A one-dimensional cluster A₃B₃ with contact forces

The real line holds three bosons A of mass 1 and three bosons B of mass 1. H = Σpᵢ²/2mᵢ + Σgᵢⱼδ(xᵢ − xⱼ) over 15 pairs (ħ = 1), where g(AA) = −1, g(AB) = −4 and g(BB) = −4. Is A₃B₃ stable, and where is the bottom E of its spectrum?

Decimal bounds, including those on the margin of stability, are rounded outwards (lower ones down, upper ones up). Percentages come from the printed bounds.

A pair of reduced mass μ has the cusp exp(−κ|x|), with κ = −μg: κ(AA) = 1 × 1/2 = 1/2, κ(AB) = 4 × 1/2 = 2 and κ(BB) = 4 × 1/2 = 2. So A₂ is bound at −½ × 1/2 × 1 = −1/4, AB is bound at −½ × 2 × 4 = −4 and B₂ is bound at −½ × 2 × 4 = −4.

Hall–Post: the internal kinetic energy is the sum of the pairs' relative ones with weights (mᵢ + mⱼ)/6, and each weight divides that pair's energy. That gives E ≥ −3 × (1/4)/(1/3) − 9 × 4/(1/3) − 3 × 4/(1/3) = −585/4 = −146.2500.

Barta: E is at least the least Hψ/ψ of any positive ψ. The product ψ of the 15 cusps cancels every δ, and decays in each gap at the rate a = Σκ of the pairs spanning it. With vᵢ = −∂ᵢ ln ψ/mᵢ, the ten orderings up to reflection have
ordering | a | v | Hψ/ψ = −Σ½mv² | probability
AAABBB | 7, 13, 18, 16, 10 | −7, −6, −5, 2, 6, 10 | −125 | 0.0718
AABABB | 7, 13, 15, 16, 10 | −7, −6, −2, −1, 6, 10 | −113 | 0.0862
AABBAB | 7, 13, 15, 13, 10 | −7, −6, −2, 2, 3, 10 | −101 | 0.1061
AABBBA | 7, 13, 15, 13, 7 | −7, −6, −2, 2, 6, 7 | −89 | 0.1515
ABAABB | 7, 13, 15, 16, 10 | −7, −6, −2, −1, 6, 10 | −113 | 0.0862
ABABAB | 7, 13, 15, 13, 10 | −7, −6, −2, 2, 3, 10 | −101 | 0.1061
ABABBA | 7, 13, 15, 13, 7 | −7, −6, −2, 2, 6, 7 | −89 | 0.1515
ABBAAB | 7, 13, 15, 13, 10 | −7, −6, −2, 2, 3, 10 | −101 | 0.1061
BAAABB | 10, 13, 15, 16, 10 | −10, −3, −2, −1, 6, 10 | −125 | 0.0603
BAABAB | 10, 13, 15, 13, 10 | −10, −3, −2, 2, 3, 10 | −113 | 0.0742
The least value, in AAABBB and BAAABB, proves E ≥ −125. The probabilities go as 1/Πa, and averaging with their unrounded values gives E ≤ −1639243/15839 ≤ −103.4940.

The v need not be a gradient. Squaring ∂ᵢ + mᵢvᵢ proves E ≥ −max Σ½mv² whenever the separation speeds of two neighbours, before and after their exchange, add up to at least −2g: 2 for AA, 8 for AB and 8 for BB. The optimum rounds to this, with v reversed and negated in mirror images.
ordering | v | Σ½mv²
AAABBB | −6.4, −5.4, −4.4, 1.4, 5.4, 9.4 | 104.48
AABABB | −6.91, −5.91, −2.22, −0.02, 5.53, 9.53 | 104.5034
AABBAB | −7.2, −6.2, −2.24, 1.76, 4.21, 9.64 | 104.52445
AABBBA | −7.43, −6.43, −2.18, 1.82, 5.82, 8.39 | 104.43955
ABAABB | −7.44, −5.7, −1.39, −0.39, 5.45, 9.45 | 104.4664
ABABAB | −7.75, −5.84, −1.8, 1.82, 3.98, 9.61 | 104.4565
ABABBA | −8, −5.87, −2.12, 1.88, 5.88, 8.25 | 104.5613
ABBAAB | −7.96, −5.81, −1.81, 2.57, 3.57, 9.44 | 104.4286
BAAABB | −9.09, −2.83, −1.83, −0.83, 5.29, 9.29 | 104.4815
BAABAB | −9.34, −3.25, −2.25, 1.75, 3.63, 9.48 | 104.4852
In AABBBA, for instance, AA has 2 × 1 = 2, AB has 4.25 + 3.75 = 8 with ABABBA, BB has 2 × 4 = 8 and BA has 2.57 + 5.43 = 8 with AABBAB. Hence E ≥ −104.5613.

For an upper bound, let the rate in a gap depend freely on the two groups that it separates: a = 7.5 for A–A₂B₃, 9.6 for B–A₃B₂, 13.3 for A₂–AB₃, 13.3 for AB–A₂B₂, 15.4 for B₂–A₃B, 17.2 for A₃–B₃ and 15.2 for A₂B–AB₂.
ordering | probability, rounded to sum to 1 | v | Σ½mv² | contacts Σga
AAABBB | 0.0803 | −7.5, −5.8, −3.9, 1.8, 5.8, 9.6 | 117.1 | −7.5 − 13.3 − 68.8 − 61.6 − 38.4 = −189.6
AABABB | 0.0909 | −7.5, −5.8, −1.9, −0.2, 5.8, 9.6 | 109.7 | −7.5 − 53.2 − 60.8 − 61.6 − 38.4 = −221.5
AABBAB | 0.1052 | −7.5, −5.8, −1.9, 1.9, 3.7, 9.6 | 101.5 | −7.5 − 53.2 − 60.8 − 53.2 − 38.4 = −213.1
AABBBA | 0.1346 | −7.5, −5.8, −1.9, 1.9, 5.8, 7.5 | 93.50 | −7.5 − 53.2 − 60.8 − 53.2 − 30 = −204.7
ABAABB | 0.0908 | −7.5, −5.8, −1.9, −0.2, 5.8, 9.6 | 109.7 | −30 − 53.2 − 15.2 − 61.6 − 38.4 = −198.4
ABABAB | 0.1052 | −7.5, −5.8, −1.9, 1.9, 3.7, 9.6 | 101.5 | −30 − 53.2 − 60.8 − 53.2 − 38.4 = −235.6
ABABBA | 0.1346 | −7.5, −5.8, −1.9, 1.9, 5.8, 7.5 | 93.50 | −30 − 53.2 − 60.8 − 53.2 − 30 = −227.2
ABBAAB | 0.1052 | −7.5, −5.8, −1.9, 1.9, 3.7, 9.6 | 101.5 | −30 − 53.2 − 60.8 − 13.3 − 38.4 = −195.7
BAAABB | 0.0710 | −9.6, −3.7, −1.9, −0.2, 5.8, 9.6 | 117.7 | −38.4 − 13.3 − 15.2 − 61.6 − 38.4 = −166.9
BAABAB | 0.0822 | −9.6, −3.7, −1.9, 1.9, 3.7, 9.6 | 109.5 | −38.4 − 13.3 − 60.8 − 53.2 − 38.4 = −204.1
The unrounded entries give E ≤ −104.0520, and sums of 3, 8 and 24 such functions, which lack in–out correlation between identical particles, give −104.1119, −104.1398 and −104.1562 (0.65 s).

Against E ≤ −104.1562, relative gaps are 40% for Hall–Post, 20% for Barta and 0.31% for the unrounded v, whose bound is −104.4835 (20 ms). Uncertified, the optimum's multipliers (and the trial state) give probability 0.121 (0.131) to ABABBA, 0.121 (0.130) to AABBBA and 0.103 (0.105) to ABBAAB, the trial state's three likeliest orderings, while ⟨δ⟩ is 3.25 (3.34) for AA, 4.07 (4.05) for AB and 4.39 (4.36) for BB.

The same bound on the fragments gives thresholds of at least −69.5324 for A + A₂B₃, at least −50.9443 for B + A₃B₂, −161/4 for A₂ + AB₃, at least −35.6453 for AB + A₂B₂, at least −25.8386 for A₂B + AB₂, at least −21.6667 for B₂ + A₃B and −17 for A₃ + B₃. So A₃B₃ is stable, by at least 34.6238, or about 33% of |E|.